The ground-state spin of Mn₁₅ as a triangle between two hexagons

All 15 sites are Mn²⁺ (s = 5/2). H = Σ J Sᵢ·Sⱼ over 24 bonds (model values, cm⁻¹):
J = 4 on 1–3, 1–5, 2–13, 3–5, 4–14, 6–15, 7–9, 7–11, 8–13, 9–11, 10–14, 12–15
J = 3 on 1–2, 3–4, 5–6, 7–8, 9–10, 11–12
J = 1 on 1–6, 2–3, 4–5, 7–12, 8–9, 10–11
Without diagonalizing, which total spin from 1/2 to 75/2 has the least energy E(S)? M is the total Sᶻ.

Bounds are rounded outwards (lower ones down, upper ones up). Differences and the percentage come from the printed bounds.

Lieb–Mattis fails on the loop 1–2–3–1, with its 3 antiferromagnetic bonds. A best collinear state turns 2, 3, 6, 8, 9, 12, 14 down and frustrates 1–5, 2–3, 4–5, 7–11, 8–9, 10–11, for an energy −450 + 2×75 = −300 and |M| = 5/2. A matrix-product state certifies E(1/2) ≤ −378.05. Any sector with a lower bound above that is out.

Split H − 13.5M into solvable pieces, whose minima add up to a lower bound. S(A) sums the spins on the sites A, and a ⊗ b → c gives the sizes of two spins and of their sum. M′ is a piece's own M:
  2 S₁·S₂ − 4M′ is least at 5/2 ⊗ 5/2 → 1: 2×(−7.75) − 4×1 = −19.5; likewise S₃·S₄, S₅·S₆, S₇·S₈, S₉·S₁₀ and S₁₁·S₁₂
  3.3 S₂·S₁₃ − 6.5M′ is least at 5/2 ⊗ 5/2 → 1: 3.3×(−7.75) − 6.5×1 = −32.075; likewise S₄·S₁₄, S₆·S₁₅, S₈·S₁₃, S₁₀·S₁₄ and S₁₂·S₁₅
  0.7 S₁₃·S(2,8) − 0.5M′ is least at 5/2 ⊗ 5 → 5/2: 0.7×(−15) − 0.5×(5/2) = −11.75; likewise S₁₄·S(4,10) and S₁₅·S(6,12)
  0.5 S(1,2,3)² − 2.5M′ is least at spin 3/2: 0.5×3.75 − 2.5×(3/2) = −1.875; likewise S(1,5,6)², S(3,4,5)², S(7,8,9)², S(7,11,12)² and S(9,10,11)²
  1.5 S(1,3,5)² − 4.5M′ is least at spin 1/2: 1.5×0.75 − 4.5×(1/2) = −1.125; likewise S(7,9,11)²
Bonds in several pieces get their full J: 2 + 1 = 3 on 1–2; 3 + 1 = 4 on 1–3; 3.3 + 0.7 = 4 on 2–13 (and bonds equivalent by symmetry). The pieces' fields total 4.5 + 4 + 2×2.5 = 13.5 on 1, 3, 5, 7, 9, 11; 6.5 + 4 + 2.5 + 0.5 = 13.5 on 2, 4, 6, 8, 10, 12; 2×6.5 + 0.5 = 13.5 on 13, 14, 15. Subtract the squares' s(s+1) terms, 157.5. The sum is −6×19.5 − 6×32.075 − 3×11.75 − 6×1.875 − 2×1.125 − 157.5 = −515.7, so at M = S, E(S) ≥ −515.7 + 13.5S. That reaches −378.05 at S ≈ 10.20, and excludes S ≥ 21/2.

A moment bound minimizes ⟨H⟩ requiring only ⟨O†O⟩ ≥ 0 for spin polynomials O of a given degree (at degree 3, scalars and vectors on connected sites), and that S² acts as S(S+1) in the moments used. Optimality adds two facts about a sector's lowest state: ⟨[H, Sᵢ·Sⱼ×Sₖ]⟩ = 0, and ⟨[O, [H, O]]⟩ ≥ 0 for O = Σ c Sᵢ·Sⱼ. Certified bounds on E(S) (costs are for S = 1/2), with a dash where one wasn't run:
S | multiplets | degree 1 (19 moments, <0.1 s) ≥ | degree 2 (962, 3 s) ≥ | + optimality (962, 6 s) ≥ | + degree 3 (3244, 24 s) ≥ | trial ≤
1/2 | 6.1×10⁸ | −453.53 | −381.96 | −381.29 | −379.47 | −378.05
3/2 | 1.2×10⁹ | −452.00 | −380.46 | −379.77 | −377.96 | −375.84
5/2 | 1.7×10⁹ | −449.44 | −377.88 | – | – | –
7/2 | 2.1×10⁹ | −445.84 | −374.18 | – | – | –
9/2 | 2.3×10⁹ | −441.19 | −369.31 | – | – | –
11/2 | 2.5×10⁹ | −435.46 | −363.27 | – | – | –
13/2 | 2.5×10⁹ | −428.65 | −356.03 | – | – | –
15/2 | 2.5×10⁹ | −420.74 | −347.58 | – | – | –
17/2 | 2.3×10⁹ | −411.73 | −337.93 | – | – | –
19/2 | 2.1×10⁹ | −401.61 | −327.07 | – | – | –
The spins not listed are already excluded.

Degree 1 removes none; degree 2 removes S = 5/2 to 19/2; optimality removes none; degree 3 removes S = 3/2. E(1/2) is enclosed to 1.42 cm⁻¹ (0.38% of 378.05). So the ground state has S = 1/2, and not the collinear 5/2. The lowest level of another spin lies between −377.96 + 378.05 = 0.09 and −375.84 + 379.47 = 3.63 cm⁻¹ higher.

Uncertified, symmetrized ⟨Sᵢ·Sⱼ⟩ at S = 1/2 in the last relaxation (trial state in brackets), for one bond of each symmetry class: −6.75 (−6.72) on 1–2, −3.74 (−3.72) on 1–3, 1.30 (1.27) on 1–6, −7.33 (−7.31) on 2–13.